The magnetization curve of a spin-(½, ½, 1, ½) Heisenberg strip with four sites, three triangles and one square per cell

Each cell n ∈ ℤ has spins aₙ, bₙ, cₙ and dₙ of lengths ½, ½, 1 and ½ (ħ = 1), and

H = H₀ − h Sᶻ_total, with H₀ = Σₙ [aₙ·bₙ + aₙ·cₙ + aₙ·dₙ + bₙ·cₙ + bₙ·aₙ₊₁ + cₙ·dₙ + cₙ·aₙ₊₁ + dₙ·bₙ₊₁].

Bound M, the ground state's Sᶻ per cell, for h ≥ 0.

Bounds on energies, M and h are rounded outwards (lower ones down, upper ones up). Widths come from the printed bounds.

Let e(h) be the ground-state energy per cell. At h = 3.2, the translates of

K = a₂·b₂ + a₂·c₂ + a₂·d₂ + b₂·c₂ + b₂·a₃ + c₂·d₂ + c₂·a₃ + d₁·b₂ − 1.75 aᶻ₂ − 1.45 aᶻ₃ − 3.2 bᶻ₂ − 3.2 cᶻ₂ − dᶻ₁ − 2.2 dᶻ₂

add up to H. The lowest sectors of K begin at −5.487 for total Sᶻ = ½ (25 states), −5.938 for 3/2 (16), −5.802 for 5/2 (6) and −5 for 7/2 (1). So e(3.2) ≥ −5.938.

Below, L ≤ e comes in the same way from clusters of up to nine spins, with the best added operator that cancels between translates. These are separate certificates, which are not printed, and L(3.2) = −5.84 improves on the bound from K. A matrix-product state with ⟨H₀⟩ ≤ ε and magnetization m (both rounded safely) gives e ≤ U = ε − hm, rounded up. Reversing all spins shows that M ≥ 0 for h > 0. A ground state at h is a trial state at h′, so (h′ − h)M ≤ U(h) − L(h′), and the best h′ on each side gives the last column. A cluster certificate proves M = 2.5 for h > 4.501.

h | ε | m | U | L | proved M
0 | −2.7797 | 0 | −2.7797 | −2.847 | within ±0.28
0.4 | −2.6996 | 0.3564 | −2.8421 | −2.89 | 0 to 0.53
0.8 | −2.6384 | 0.5 | −3.0384 | −3.062 | 0.37 to 0.56
1.2 | −2.6384 | 0.5 | −3.2384 | −3.261 | 0.44 to 0.80
1.6 | −1.9373 | 0.9898 | −3.5209 | −3.557 | 0.64 to 1.31
2 | −1.0352 | 1.5 | −4.0352 | −4.0438 | 1.19 to 1.51
2.4 | −1.0352 | 1.5 | −4.6352 | −4.6409 | 1.478 to 1.506
2.8 | −1.0352 | 1.5 | −5.2352 | −5.2398 | 1.489 to 1.512
3.2 | −1.0352 | 1.5 | −5.8352 | −5.84 | 1.49 to 1.61
3.6 | −0.3513 | 1.693 | −6.4461 | −6.478 | 1.51 to 1.90
4 | 0.6589 | 1.9602 | −7.1819 | −7.205 | 1.75 to 2.14
4.4 | 1.8744 | 2.248 | −8.0168 | −8.037 | 2.02 to 2.46
4.8 | 3 | 2.5 | −9 | −9 | 2.5

The trial states stay at m ≈ 1/2 (1/5 of saturation) from h = 0.8 to 1.2, but with U − L up to 0.0236 there, M is held only loosely. The trial state at h = 0.8 has, averaged over n, ⟨aᶻₙ⟩ = −0.259, ⟨bᶻₙ⟩ = 0.219, ⟨cᶻₙ⟩ = 0.634, ⟨dᶻₙ⟩ = −0.093, ⟨aₙ·bₙ⟩ = −0.349, ⟨aₙ·cₙ⟩ = −0.359, ⟨aₙ·dₙ⟩ = −0.007, ⟨bₙ·cₙ⟩ = 0.076, ⟨bₙ·aₙ₊₁⟩ = −0.127, ⟨cₙ·dₙ⟩ = −0.691, ⟨cₙ·aₙ₊₁⟩ = −0.728 and ⟨dₙ·bₙ₊₁⟩ = −0.453.

The trial energy −1.0352 − 1.5h exceeds L(2) by at most 0.0086 and L(3.2) by at most 0.0048, so 1.5 − 0.0086/(h − 2) ≤ M ≤ 1.5 + 0.0048/(3.2 − h) in between. For 2.3 ≤ h ≤ 2.9, this keeps M within 1.471 to 1.516, where 3/2 is 3/5 of saturation. The trial state at h = 2 has, averaged over n, ⟨aᶻₙ⟩ = −0.341, ⟨bᶻₙ⟩ = 0.451, ⟨cᶻₙ⟩ = 0.923, ⟨dᶻₙ⟩ = 0.468, ⟨aₙ·bₙ⟩ = −0.331, ⟨aₙ·cₙ⟩ = −0.553, ⟨aₙ·dₙ⟩ = −0.329, ⟨bₙ·cₙ⟩ = 0.496, ⟨bₙ·aₙ₊₁⟩ = −0.306, ⟨cₙ·dₙ⟩ = 0.445, ⟨cₙ·aₙ₊₁⟩ = −0.651 and ⟨dₙ·bₙ₊₁⟩ = 0.193.

At h = 2.8, the rows 2 and 3.2 give (−4.0438 + 5.2352)/0.8 ≤ M ≤ (−5.2352 + 5.84)/0.4. That interval depends on the cluster (a run of sites in the order a₁, b₁, c₁, d₁, a₂, …) as follows.

best of up to three clusters of each length, by the sum of both L | L(2) | L(3.2) | M(2.8) | width, as a part of saturation | time
a₁…b₂ | −4.22 | −5.894 | 1.26 to 1.65 | 16% | 0.2 s
a₁…c₂ | −4.197 | −5.875 | 1.29 to 1.60 | 12% | 0.5 s
a₁…d₂ | −4.053 | −5.8445 | 1.477 to 1.524 | 1.9% | 2 s
first table (up to 9 spins) | −4.0438 | −5.84 | 1.489 to 1.512 | 0.92% | 9 s

The rounded table can't prove an exactly flat plateau, but it limits how wide one can be. A state of magnetization M has ⟨H₀⟩ ≥ L + hM for every row of the first table. To be a ground state it must lie at or below every trial energy, which is possible only between the fields listed here for chosen values of M.

M | ⟨H₀⟩ ≥ | lowest h | highest h
1/2 | −2.661 | (−2.661 + 2.6996)/(0.5 − 0.3564) ≥ 0.26 | (−1.9373 + 2.661)/(0.9898 − 0.5) ≤ 1.48
3/2 | −1.0398 | (−1.0398 + 1.9373)/(1.5 − 0.9898) ≥ 1.75 | (−0.3513 + 1.0398)/(1.693 − 1.5) ≤ 3.57